The ³R terms of h¹⁶ with Coulomb repulsion on a sphere: a test of Hund's first rule by pair counting

16 electrons occupy the 22 states of one l = 5 shell, without spin–orbit coupling. With n_λ the number of pairs of orbital angular momentum λ,
H = 100 n₀ + 24 n₁ + 26 n₂ + n₃ + 4 n₄ − 11 n₅ − 5 n₆ − 16 n₇ − 5 n₈ − 14 n₉ + 21 n₁₀,
scaled and rounded from Coulomb repulsion on a sphere's surface, less its monopole part. Bound E, the lowest of the 37 ³R terms, and compare it with the term that Hund's rules pick.

Bounds are rounded outwards (lower ones down, upper ones up), the certificate's collected terms down, and the distance to Hund's term up. Gaps and percentages come from the printed numbers.

Hund's term ⁷U occurs once and contains the determinant with m = 5, …, −5 up and m = 5, 4, 3, 2, 1 down. That has n₀ = 5/11, n₁ = 48/11, n₂ = 25/11, n₃ = 413/39, n₄ = 45/11, n₅ = 52/3, n₆ = 65/11, n₇ = 420/17, n₈ = 85/11, n₉ ≈ 33.01 and n₁₀ = 105/11, so, from the unrounded numbers, E(⁷U) ≈ −679.57.

Minimizing ⟨H⟩ over mean n_λ ≥ 0, under conditions that every state obeys, bounds E from below. Of the 120 pairs, spin 1 makes Y = n₁ + n₃ + n₅ + n₇ + n₉ = S(S + 1)/2 + 3·16·14/8 = 85 triplets. L = 13 fixes X = 2 n₁ + 6 n₂ + 12 n₃ + 20 n₄ + 30 n₅ + 42 n₆ + 56 n₇ + 72 n₈ + 90 n₉ + 110 n₁₀ at 182 + 16·14·30 = 6902. So E ≥ −1535.0, at n₆ = 63/5, n₇ = 85 and n₈ = 112/5. The squares of the charge and spin multipoles of rank k ≤ 10 can't be negative: G_k = 16 + 2 Σ R_k n_λ ≥ 0 and G′_k = 48 + 2 (Σ_(λ odd) − 3 Σ_(λ even)) R_k n_λ ≥ 0, with the 6j symbol R_k = 11(−1)^λ{5 5 λ; 5 5 k}. The six holes form pairs too. In a channel of w = 2λ + 1 (singlet) or 3(2λ + 1) (triplet) states, reordering the operators counts h_λ = n_λ + w(1 − 2·16/22) ≥ 0 of them, so n₀ ≥ 5/11, n₁ ≥ 45/11, n₂ ≥ 25/11, n₃ ≥ 105/11, n₄ ≥ 45/11, n₅ ≥ 15, n₆ ≥ 65/11, n₇ ≥ 225/11, n₈ ≥ 85/11, n₉ ≥ 285/11 and n₁₀ ≥ 105/11. With v particles unpaired (the seniority), the quasi-spin Casimir gives n₀ = (16 − v)(8 − v)/44. The levels divide into 4 with v = 4 and 33 with v = 6, so n₀ ≤ 12/11.

Each step imposes the violated condition that raises the bound most. Only the closest runners-up are named, and bounds come from the unrounded minima.
1. G₂ = 16 + (390 n₀ + 351 n₁ + 277 n₂ + 176 n₃ + 60 n₄ − 55 n₅ − 149 n₆ − 198 n₇ − 174 n₈ − 45 n₉ + 225 n₁₀)/195 is −99.9 there. Imposing G₂ ≥ 0 gives E ≥ −1020.5, at n₄ ≈ 29.58, n₅ ≈ 26.12, n₆ ≈ 5.42 and n₉ ≈ 58.88. In its place, n₁₀ ≥ 105/11 would give −1286.9, n₃ ≥ 105/11 would give −1370.3 and n₁ ≥ 45/11 would give −1371.4.
2. G₄ = 16 + (234 n₀ + 156 n₁ + 36 n₂ − 69 n₃ − 107 n₄ − 60 n₅ + 36 n₆ + 96 n₇ + 36 n₈ − 108 n₉ + 36 n₁₀)/117 is −77.1 there. Imposing G₄ ≥ 0 gives E ≥ −751.0, at n₃ ≈ 26.59, n₆ ≈ 24.83, n₇ ≈ 24.56, n₉ ≈ 33.85 and n₁₀ ≈ 10.17. In its place, n₁₀ ≥ 105/11 would give −868.5, G′₉ (which was −53) would give −926.5 and n₁ ≥ 45/11 would give −945.5.
3. G₆ = 16 + (13260 n₀ + 3978 n₁ − 5066 n₂ − 5032 n₃ + 2040 n₄ + 5015 n₅ − 1271 n₆ − 4878 n₇ + 4614 n₈ − 1665 n₉ + 225 n₁₀)/6630 is −35.2 there. Imposing G₆ ≥ 0 gives E ≥ −709.5, at n₁ ≈ 15.69, n₃ ≈ 4.08, n₅ ≈ 4.38, n₆ = 35, n₇ ≈ 7.53 and n₉ ≈ 53.32. In its place, n₅ ≥ 15 would give −711.4.
4. Imposing n₀ ≥ 5/11 gives E ≥ −682.9, at n₀ = 5/11, n₁ ≈ 15.01, n₃ ≈ 4.46, n₅ ≈ 4.36, n₆ = 380/11, n₇ ≈ 7.91 and n₉ ≈ 53.27. In its place, G₁₀ (which was −12) would give −690.9.
5. G₁₀ = 16 + (352716 n₀ − 293930 n₁ + 203490 n₂ − 116280 n₃ + 54264 n₄ − 20349 n₅ + 5985 n₆ − 1330 n₇ + 210 n₈ − 21 n₉ + n₁₀)/176358 is −10.4 there. Imposing G₁₀ ≥ 0 gives E ≥ −667.2, at n₀ = 5/11, n₁ ≈ 12.86, n₄ ≈ 14.42, n₅ ≈ 2.96, n₆ ≈ 17.55, n₇ ≈ 21.98, n₉ ≈ 47.20 and n₁₀ ≈ 2.57. In its place, n₁₀ ≥ 105/11 would give −668.2.
6. G′₃ = 48 + (2730 n₀ − 728 n₁ + 1232 n₂ − 43 n₃ − 805 n₄ + 420 n₅ − 1036 n₆ + 56 n₇ + 924 n₈ − 420 n₉ − 900 n₁₀)/455 is −78.5 there. Imposing G′₃ ≥ 0 gives E ≥ −664.3, at n₀ = 5/11, n₁ ≈ 2.16, n₃ ≈ 17.76, n₅ ≈ 16.82, n₆ ≈ 14.31, n₇ ≈ 19.05, n₈ ≈ 9.01, n₉ ≈ 29.20 and n₁₀ ≈ 11.23. In its place, n₂ ≥ 25/11 would give −664.5.
7. Imposing n₂ ≥ 25/11 gives E ≥ −661.5, at n₀ = 5/11, n₁ ≈ 5.57, n₂ = 25/11, n₃ ≈ 14.09, n₅ ≈ 11.77, n₆ ≈ 15.37, n₇ ≈ 16.53, n₈ ≈ 10.75, n₉ ≈ 37.03 and n₁₀ ≈ 6.15. In its place, n₁ ≥ 45/11 would give −664.0.
8. Imposing n₁₀ ≥ 105/11 gives E ≥ −656.7, at n₀ = 5/11, n₁ ≈ 3.17, n₂ = 25/11, n₃ ≈ 13.90, n₅ ≈ 16.68, n₆ ≈ 15.14, n₇ ≈ 18.52, n₈ ≈ 7.58, n₉ ≈ 32.73 and n₁₀ = 105/11. In its place, n₅ ≥ 15 would give −658.4.
9. Imposing n₁ ≥ 45/11 gives E ≥ −648.5, at n₀ = 5/11, n₁ = 45/11, n₂ = 25/11, n₃ ≈ 11.44, n₅ ≈ 19.20, n₆ ≈ 15.29, n₇ ≈ 17.21, n₈ ≈ 7.44, n₉ ≈ 33.06 and n₁₀ = 105/11. In its place, n₄ ≥ 45/11 would give −653.4.
10. G₅ = 16 − (156 n₀ + 78 n₁ − 22 n₂ − 72 n₃ − 40 n₄ + 33 n₅ + 59 n₆ − 6 n₇ − 66 n₈ + 45 n₉ − 9 n₁₀)/78 is −7.8 there. Imposing G₅ ≥ 0 gives E ≥ −645.3, at n₀ = 5/11, n₁ = 45/11, n₂ = 25/11, n₃ ≈ 8.77, n₄ ≈ 7.20, n₅ ≈ 16.21, n₆ ≈ 8.66, n₇ ≈ 23.47, n₈ ≈ 6.87, n₉ ≈ 32.47 and n₁₀ = 105/11. In its place, n₄ ≥ 45/11 would give −646.7.
11. Imposing n₃ ≥ 105/11 gives E ≥ −643.3, at n₀ = 5/11, n₁ = 45/11, n₂ = 25/11, n₃ = 105/11, n₄ ≈ 6.19, n₅ ≈ 15.80, n₆ ≈ 9.46, n₇ ≈ 23.22, n₈ ≈ 7.07, n₉ ≈ 32.34 and n₁₀ = 105/11. In its place, n₈ ≥ 85/11 would give −643.9.
12. Imposing n₈ ≥ 85/11 gives E ≥ −643.1, at n₀ = 5/11, n₁ = 45/11, n₂ = 25/11, n₃ = 105/11, n₄ ≈ 5.69, n₅ ≈ 16.80, n₆ ≈ 9.31, n₇ ≈ 22.36, n₈ = 85/11, n₉ ≈ 32.20 and n₁₀ = 105/11.
Now all 31 hold. For a certificate, subtract the conditions with rounded multipliers, collect terms, and give all 120 pairs the lowest coefficient:
H ≥ H − 5.8422 G₂ − 88.245 h₀ − 15.065 h₂ − 17.216 h₁₀ − 22.114 h₁ − 1.2602 G₅ − 2.451 h₃ − 0.28223 h₈ + 9.8575 (Y − 85) + 0.051762 (X − 6902)
≥ −954.0596 + 2.5910 n₀ + 2.5912 n₁ + 2.5912 n₂ + 2.5914 n₃ + 2.5913 n₄ + 2.5913 n₅ + 2.5912 n₆ + 2.5913 n₇ + 2.5913 n₈ + 2.5913 n₉ + 2.5914 n₁₀
≥ −954.0596 + 120·2.5910 ≥ −643.2. The unrounded certificate, which isn't printed, proves the stronger −643.1.

The best ³R vector in 182 determinants, with n_λ ≈ 0.49, 4.35, 2.62, 10.22, 5.11, 16.23, 7.67, 22.87, 9.40, 31.32, 9.70, gives E ≤ −612.3. Its excess of 30.9 over −643.2 comes from the certificate's terms (multiplier times value in the unrounded state), led by 5.8422·1.25 for G₂ (24%), 22.114·0.264 for h₁ (19%), 15.065·0.352 for h₂ (17%), 1.2602·3.56 for G₅ (15%) and 88.245·0.0347 for h₀ (10%). The linear program (9 ms) leaves a gap of 46% of 67.3, that vector's distance to ⁷U. For O cubic in the fermion operators, O†O + OO† ≥ 0 has no three-body part. These T1 and T2 conditions (0.2 s) raise the bound to −628.9 (gap 25%).
So 50.6 ≤ E − E(⁷U) ≤ 67.3, with the lower bound from the run with T1 and T2, whose own certificate isn't printed. The ³R terms obey Hund's first rule, as is proved from step 5 on.

Lower and upper bounds on the lowest term of each of these types, measured from ⁷U:
term | how many | linear program | + T1, T2 | at most
³M | 61 | 41.1 | 56.8 | 71.0
³N | 50 | 40.1 | 55.4 | 71.5
³O | 50 | 38.9 | 54.0 | 67.9
³Q | 39 | 37.7 | 52.3 | 69.5
³R | 37 | 36.4 | 50.6 | 67.3
³T | 27 | 34.9 | 49.0 | 68.4
³U | 24 | 33.3 | 48.6 | 66.8
³V | 16 | 31.7 | 49.4 | 71.8
³W | 14 | 31.1 | 50.4 | 60.9